Quantum free energy of a crystal with the triangular structure at T = 1/4

An infinite planar crystal has lattice vectors (1, 0) and (0, 1) along two unit axes at 60°, with A of mass 1 at (0, 0). Each pair along a unit vector n has energy ½κ(n·(u − u′))² in its in-plane displacements, with κ = 1 at distance 1 and κ = 1 at distance √3. With ħ and Boltzmann's constant 1, bound W, the excess of the quantum over the classical free energy per mode.

Bounds are rounded outwards (lower ones down, upper ones up), and the gaps between them come from the printed numbers.

W is the mean of g = T ln(sinh y/y), y = 2√x, over the eigenvalues x = ω² of D, the matrix of force constants. As a sum of T ln(1 + x/ν²) over Matsubara frequencies ν, g(x) has derivatives of alternating sign. Since (a − b)² ≤ 2a² + 2b² for each spring, x is at most twice the highest ω² of one atom with the rest clamped, so x ≤ 12.

Each site has twelve springs of 1, so its own block of D has eigenvalues 6, 6 and it adds to tr D² 2×6² + 12×1 = 84.

For k = 0, 1, …, the moments mₖ = ⟨xᵏ⟩ begin 1, 6, 42, 1275/4, 2547, 42147/2, 1429473/8, 49358781/32. The means of (12 − x)xᵏ begin 6, 30, 741/4, 1278, 18981/2, 593583/8.

A Gauss, Radau or Lobatto rule replaces the spectrum by a few weighted nodes with the same moments up to order K, fixing none, one or both ends of x's range as nodes. The others are the roots of a polynomial that is orthogonal under the weight which vanishes at those ends. The rule integrates a Hermite interpolant of g, whose remainder has one sign, so rules with a node at 0 give lower bounds and the others upper bounds.
K = 1: Lobatto gives (1/2) g(0) + (1/2) g(12), so W ≥ 0.537.
   Gauss gives g(6), so W ≤ 0.655.
K = 2: Radau gives (1/7) g(0) + (6/7) g(7), so W ≥ 0.628.
   Radau gives (6/7) g(5) + (1/7) g(12) ≈ 0.489 + 0.154, so W ≤ 0.643.
K = 3: Lobatto gives (47/494) g(0) + 0.8340 g(247/40) + (33/466) g(12) ≈ 0 + 0.5574 + 0.0761, so W ≥ 0.6335.
   Gauss, from the roots of 8x² − 89x + 198, gives 0.4121 g((89 − √1585)/16) + 0.58791 g((89 + √1585)/16) ≈ 0.16051 + 0.47703, so W ≤ 0.6376.
K = 4: Radau, from the roots of 264x² − 3368x + 9551, gives (431/9551) g(0) + 0.498845 g(4.25490) + 0.456029 g(8.50268) ≈ 0 + 0.251280 + 0.384817, so W ≥ 0.63609.
   Radau, from the roots of 376x² − 3752x + 7151, gives 0.31659 g(2.5655) + 0.656925 g(7.41322) + 0.026489 g(12) ≈ 0.10641 + 0.50214 + 0.02847, so W ≤ 0.63702.
K = 5: Lobatto, from the roots of 7151x² − 85272x + 221922, gives 0.03684 g(0) + 0.43092 g(3.8375) + 0.52148 g(8.0870) + 0.010759 g(12) ≈ 0 + 0.20025 + 0.42450 + 0.01156, so W ≥ 0.63631.
   Gauss, from the roots of 1724x³ − 26760x² + 115392x − 117957, gives 0.14092 g(1.4843) + 0.496667 g(5.23900) + 0.362415 g(8.79875) ≈ 0.029776 + 0.293444 + 0.313392, so W ≤ 0.63662.
K = 6: Radau, from the roots of 78638x³ − 1395888x² + 7499420x − 11721221, gives 0.02441 g(0) + 0.233569 g(2.76177) + 0.440537 g(6.01206) + 0.30148276 g(8.9769862) ≈ 0 + 0.083395 + 0.288625 + 0.264452, so W ≥ 0.636472.
   Radau, from the roots of 261586x³ − 3810728x² + 15017764x − 13150411, gives 0.111056 g(1.22373) + 0.466350 g(4.81865) + 0.418526 g(8.52541) + 0.00406796 g(12) ≈ 0.019800 + 0.258543 + 0.353846 + 0.004373, so W ≤ 0.636562.

Gaps are relative to the last row's midpoint, W ≈ 0.637, and K = 9 is skipped.
K | W ≥ | W ≤ | gap/W
6 | 0.636472 | 0.636562 | 0.014%
7 | 0.636493 | 0.636526 | 0.0052%
8 | 0.6365112 | 0.6365208 | 0.0015%
10 | 0.6365149 | 0.6365161 | 0.00019%
11 | 0.63651517 | 0.63651558 | 6.4×10⁻⁵%
These rules and 18 exact moments took 0.1 s. The Wigner–Kirkwood series begins 1 − 14/15 + 340/189 − 2264/525 ≈ −2.447, with growing terms from the second on. Over a range of T, K = 8 gives:
T | W ≥ | W ≤
1 | 0.236947 | 0.236948
1/2 | 0.419110 | 0.419111
1/4 | 0.636511 | 0.636521
1/8 | 0.82701 | 0.82723
1/16 | 0.96487 | 0.96564

The derivatives of √x alternate too, so the K = 11 rules put the zero-point energy per mode at 1.1891 ≤ ⟨ω⟩/2 ≤ 1.1904.